Entropy of the five-colouring problem on a two-dimensional net with coordination 6

The infinite net has sites A and B in each cell (x,y). The bonds are A–A(0,1), A–B(0,−1), A–B(0,1), A–B(−1,−1), A–B(−1,1), B–B(0,1) and their translates, where a bare letter means cell 0. Each site has one of the colours a, b, c, d, e, and δᵢⱼ is 1 for equal colours and 0 otherwise. The Boltzmann weight has a factor (1 − δᵢⱼ) for each bond. Z sums these weights on a box of N sites with free boundaries. Bound p = lim (ln Z)/N, the entropy per site.

Bounds are rounded outwards (lower ones down, upper ones up). Gaps and percentages come from the printed numbers, unless stated otherwise.

Label sublattices by y mod 2, and give the states a, b, c, d, e independent probabilities (1/2, 1/2, 0, 0, 0) on A₀ and B₀; (0, 0, 1/3, 1/3, 1/3) on A₁ and B₁, which breaks no exclusion. No state has an entropy above p, so p ≥ 0.8958.

Order the sites by y, then x, then letter, and write the weight as a product of one factor W per site, which depends on that site and on a few earlier ones, its shield. Summing over the last site turns its W into a number R(shield), and so on backwards, so each site multiplies Z by between min R and max R. Moving a positive factor from some sites in one W to their translates in another leaves p unchanged, and can make R more even. Each site is numbered 0, and its shield 1, 2, … is the first k of its list.
A: B(0,−1), A(0,−1), B(−1,−1), B(−1,0), A(−1,0), A(1,−1), B(1,−1), B(−2,0)
B: A(1,−1), B(0,−1), A(0,−1), A, B(−1,0), B(1,−1), A(2,−1), A(−1,0)
Shield states are listed up to permuting the colours. States that break an exclusion within the shield cannot occur, and are left out.

With nothing moved, only the sites that interact with site 0 matter.
A: W = (1 − δ₀₁)(1 − δ₀₂)(1 − δ₀₃), so R(aaa) = 4, R(aab) = R(aba) = R(abb) = 3, R(abc) = 2.
B: W = (1 − δ₀₁)(1 − δ₀₂)(1 − δ₀₃), so R(aaa) = 4, R(aab) = R(aba) = R(abb) = 3, R(abc) = 2.
Hence 2 × 2 ≤ e^(2p) ≤ 4 × 4, and 0.693 ≤ p ≤ 1.387.

At k = 4, move factors from 1,2 of A to 0,4 of B and 1,2 of B to 0,4 of A.
A: With the exclusion already obeyed on 2–4 and 3–4, W = (1 − δ₀₁)(1 − δ₀₂)(1 − δ₀₃) · (3/4)^(−δ₀₄ + δ₁₂), so R(aaab) = 1 + 3×3/4 = 13/4, R(aabc) = 1 + 2×3/4 = 5/2, R(abac) = R(abbc) = 4/3 + 2 = 10/3, R(abba) = 3, R(abca) = 2, R(abcd) = 4/3 + 1 = 7/3.
B: With the exclusion already obeyed on 2–4 and 3–4, W = (1 − δ₀₁)(1 − δ₀₂)(1 − δ₀₃) · (4/3)^(δ₀₄ − δ₁₂), so R(aaab) = 1 + 3×3/4 = 13/4, R(aabc) = 1 + 2×3/4 = 5/2, R(abac) = R(abbc) = 4/3 + 2 = 10/3, R(abba) = 3, R(abca) = 2, R(abcd) = 4/3 + 1 = 7/3.
Hence 2 × 2 ≤ e^(2p) ≤ 10/3 × 10/3, and 0.693 ≤ p ≤ 1.204.

Next, arbitrary moved factors are optimized for each side separately, the lower one by a local search. The upper bound is then the Markov entropy decomposition, which replaces the entropy per site by that of a site given its shield. Gaps are relative to Δ ≈ 1.03, the midpoint of the best bounds.
k | shield states | p ≥ | p ≤ | gap/Δ | time
3 | 10 | 0.693 | 1.387 | 67% | 0.1 s
4 | 14 | 0.693 | 1.195 | 49% | 0.1 s
5 | 40 | 0.693 | 1.082 | 38% | 0.1 s
6 | 172 | 0.940 | 1.075 | 13% | 0.1 s
7 | 780 | 0.983 | 1.075 | 8.9% | 0.3 s
8 | 3,668 | 0.996 | 1.054 | 5.6% | 3 s

Adding A(1,−1) for A and B(1,−1) for B at k = 6 divides the gap by 2.9, while adding A(−1,0) for A and B(−1,0) for B at k = 5 removes 23% of it. The table's lower bounds first beat the product state's at k = 6. The Bethe approximation, 0.9794, lies 1.6% of Δ below the best lower bound. At k = 6, the upper bound is 1.387 with nothing moved, no better with one-site factors, 1.109 with pairs, 1.082 with triples, 1.078 with four-site factors and 1.075 with all. Leaving one site that doesn't interact with site 0 out of a k = 6 shield raises the unrounded upper bound by these shares of Δ: for A, B(−1,0) 12%, A(−1,0) 4.1%, A(1,−1) 0.31%; for B, A 12%, B(−1,0) 4.1%, B(1,−1) 0.31%.